Weighted clusters for the spin-1/2 ring-exchange model on the J₁–J₂–J₃ honeycomb lattice, J = (1, 0.5, 0.3), K = 0.1

Spins 1/2 sit on the infinite J₁–J₂–J₃ honeycomb lattice. Its 2D cell has two sites (A1, A2), and A2(−1,0) is A2 shifted by (−1,0) cells. Each cell's twelve bonds form three symmetry classes:
class 1, J₁ = 1: A1–A2, A1–A2(−1,0), A1–A2(0,−1) (first neighbours, making a connected net)
class 2, J₂ = 0.5: A1–A1(1,0), A1–A1(0,1), A1–A1(1,−1), A2–A2(1,0), A2–A2(0,1), A2–A2(1,−1) (second neighbours, making separate nets)
class 3, J₃ = 0.3: A1–A2(1,−1), A1–A2(−1,1), A1–A2(−1,−1) (third neighbours, making separate nets)
H = Σ J Sᵢ·Sⱼ + K Σ R counts each bond once, with K = 0.1 and ħ = 1. Each cell has a term R on the rings A1–A2(−1,0)–A1(0,1)–A2, A1–A2(−1,1)–A1(0,1)–A2, A1–A2(0,−1)–A1(1,−1)–A2, A1–A2(0,−1)–A1(1,−1)–A2(1,−1), A1–A2(0,−1)–A1(1,0)–A2 and A1–A2–A1(1,0)–A2(1,−1). It is the cyclic permutation of the four spins plus its inverse. Bound the ground-state energy per site, e.

Bounds are rounded outwards (lower ones down, upper ones up), and a tiny safety margin can shift even round values. Gaps and percentages come from the printed numbers.

Let c₁, c₂, c₃ be the means of ⟨S·S⟩ over each class and r that of ⟨R⟩ over the rings. Then e = 1.5 c₁ + 1.5 c₂ + 0.45 c₃ + 0.3 r. One bond has S·S = −3/4, 1/4 at total spin 0, 1, with levels −0.75, 0.25 in class 1; −0.375, 0.125 in class 2; −0.225, 0.075 in class 3. R lies between −2 and 2. Term by term, e ≥ −(3/2) × 0.75 − 3 × 0.375 − (3/2) × 0.225 − 3 × 0.2 = −3.1875.

Any state bounds e from above. These repeat a unit along the given cell vectors, perhaps with commuting or disjoint gates on top, so that interval arithmetic can evaluate them on the infinite lattice.
optimized unit | repeated by | e ≤
24 unentangled spins | (4,−4) (1,2) | −0.2385
one 16-site cluster | (3,−2) (1,2) | −0.4902
one 16-site cluster joined by three 4-site gates | (3,−2) (1,2) | −0.5406

For Anderson's cluster bound, spread one cell's total couplings, 3 for c₁, 3 for c₂, 0.9 for c₃ and 0.6 for r, over the matching terms in a cluster, to make an operator W. Averaged over its symmetry copies, ⟨W⟩ = 2e in the ground state, so e ≥ λ/2 for its lowest eigenvalue λ. The weights can be tuned, and other terms added with weights that cancel over equivalent places, since neither changes that average. These are six of 50 clusters tried with tuned weights, each the best trade-off of bound and simplicity in its size range, except IV, picked as a weaker contrast:
I, a tetrahedron with two of its 20 neighbours: A1, A2, A1(1,−1), A2(1,−1), A1(1,0), A1(0,1)
II, a tetrahedron with four of its 18 neighbours: A1, A2, A1(1,0), A2(0,−1), A1(1,−1), A2(1,−1), A1(0,1), A2(−1,0)
III, A1 with ten of its twelve neighbours: A1, A2, A2(−1,0), A2(0,−1), A2(−1,−1), A1(−1,0), A1(0,−1), A1(1,−1), A1(−1,1), A1(1,0), A1(0,1)
IV, a 6-site simplex with six of its 18 neighbours: A1, A2, A1(1,0), A2(0,−1), A1(1,−1), A2(1,−1), A1(0,1), A1(0,−1), A2(1,0), A2(−1,0), A1(2,−1), A2(1,−2)
V, A1 with its twelve neighbours: A1, A2, A2(−1,0), A2(0,−1), A2(1,−1), A2(−1,1), A2(−1,−1), A1(1,0), A1(−1,0), A1(0,1), A1(0,−1), A1(1,−1), A1(−1,1)
VI, a square with twelve of its 24 neighbours: A1, A1(1,0), A2(0,1), A2(−1,1), A2, A1(0,1), A1(1,−1), A2(−1,2), A2(1,0), A2(−1,0), A1(1,1), A1(−1,1), A2(0,−1), A1(0,2), A2(1,−1), A1(−1,2)

The table has certified lower bounds on e, with the number of free weights in brackets. The gap is from a row's best bound to the best trial state's energy, relative to 0.6156, that state's depth below the infinite-temperature energy 0.075.
cluster | sites | bonds by class | equal weights | tuned weights | added pair terms | added four-site terms | gap | seconds
I | 6 | 5+6+2 | −0.9777 | −0.8023 (11) | none free | −0.7858 (24) | 40% | 0.1
II | 8 | 8+10+4 | −0.8059 | −0.6949 (14) | −0.6948 (15) | −0.6603 (72) | 19% | 0.4
III | 11 | 11+17+7 | −0.7114 | −0.6225 (21) | −0.6210 (28) | not run | 13% | 1
IV | 12 | 12+18+9 | −0.7242 | −0.6467 (4) | none free | −0.6300 (14) | 15% | 0.9
V | 13 | 15+21+9 | −0.6579 | −0.6003 (9) | −0.5975 (12) | −0.5848 (159) | 7.2% | 45
VI | 16 | 19+28+12 | −0.6683 | −0.5892 (21) | −0.5839 (32) | not run | 7.0% | 39
On VI, tuned weights close 62% of the gap from −0.6683 and added pair terms 4.2%. The 11 sites of III beat the 12 of IV by 0.009.

Number the sites of IV from 1 to 12. Each row's terms share its weight evenly.
for | terms | equal weight | mean in a ground state of that W | tuned weight
c₁ | 1–2, 1–4, 2–3, 3–6, 4–5, 5–6 | 1.5 | −0.121 | 2.06
c₁ | 1–10, 2–7, 3–9, 4–8, 5–12, 6–11 | 1.5 | −0.141 | 0.94
c₂ | 1–3, 1–5, 2–4, 2–6, 3–5, 4–6 | 1 | −0.097 | 1.5
c₂ | 1–7, 1–8, 2–9, 2–10, 3–7, 3–11, 4–10, 4–12, 5–8, 5–11, 6–9, 6–12 | 2 | −0.142 | 1.5
c₃ | 1–6, 2–5, 3–4 | 0.3 | 0.053 | 0.82
c₃ | 7–9, 7–10, 8–10, 8–12, 9–11, 11–12 | 0.6 | −0.120 | 0.08
r | 1–2–3–6, 1–4–3–2, 1–4–5–2, 1–4–5–6, 5–2–3–6, 5–4–3–6 | 0.3 | −0.503 | 0.47
r | 1–10–7–2, 3–6–11–9, 5–12–11–6, 7–2–3–9, 8–4–5–12, 8–10–1–4 | 0.3 | −1.554 | 0.13
Equal weights let r be −1.554 on 1–10–7–2 but −0.503 on the equivalent 1–2–3–6. Tuning gives these two terms the weights 0.022 and 0.078, and both means become −0.687 in a mixture of the tuned W's lowest states. For total Sᶻ = 0, 1, 2, 3, 4, W's lowest levels are −1.2936, −1.2936, −1.2416, −1.1624, −0.5587, and no other sector goes below the least of them. With these rounded weights, interval Cholesky factorization proves W ≥ −1.2937, so e ≥ −0.6469. The table's −0.6467 comes from a separate certificate, with the weights tuned to seven decimals.

The best lower bound is the table's entry for VI with added pair terms, whose certificate isn't printed. So −0.5839 ≤ e ≤ −0.5406, which is 0.3021 to 0.3454 below the unentangled state's −0.2385. Diagonalizing 20 sites with periods (4,−2) (1,2) gives an uncertified −0.5587.
uncertified mean | optimum of cluster VI | best trial state | difference × coefficient in e
c₁ | −0.2151 | −0.2191 | −0.0060
c₂ | −0.0763 | −0.0417 | 0.0519
c₃ | 0.0886 | 0.0291 | −0.0268
r | −0.6221 | −0.5418 | 0.0241
The last column adds up to 0.0432, which differs from cluster VI's gap of 0.0433 owing to rounding.

Retuning cluster V, without added terms, at other values of K gives these bounds, beside its uncertified means:
K | e ≥ | c₁ | c₂ | c₃ | r
−0.5 | −2.1376 | 0.25 | 0.25 | 0.25 | 2.00
−0.3 | −0.9376 | 0.25 | 0.25 | 0.25 | 2.00
−0.1 | −0.5611 | −0.32 | 0.06 | −0.09 | 0.48
0.3 | −1.0119 | −0.22 | −0.06 | 0.10 | −0.70
0.5 | −1.4335 | −0.22 | −0.06 | 0.09 | −0.71
0.9 | −2.2822 | −0.22 | −0.06 | 0.09 | −0.71
Used as a trial state at another K, the original ground state has energy e + (3r)(K − 0.1), which can't be below that row's bound. Since e ≤ −0.5406, K = 0.9 gives r ≥ (−2.2822 + 0.5406)/2.4 ≥ −0.726 and K = −0.1 gives r ≤ (−0.5611 + 0.5406)/(−0.6) ≤ 0.035.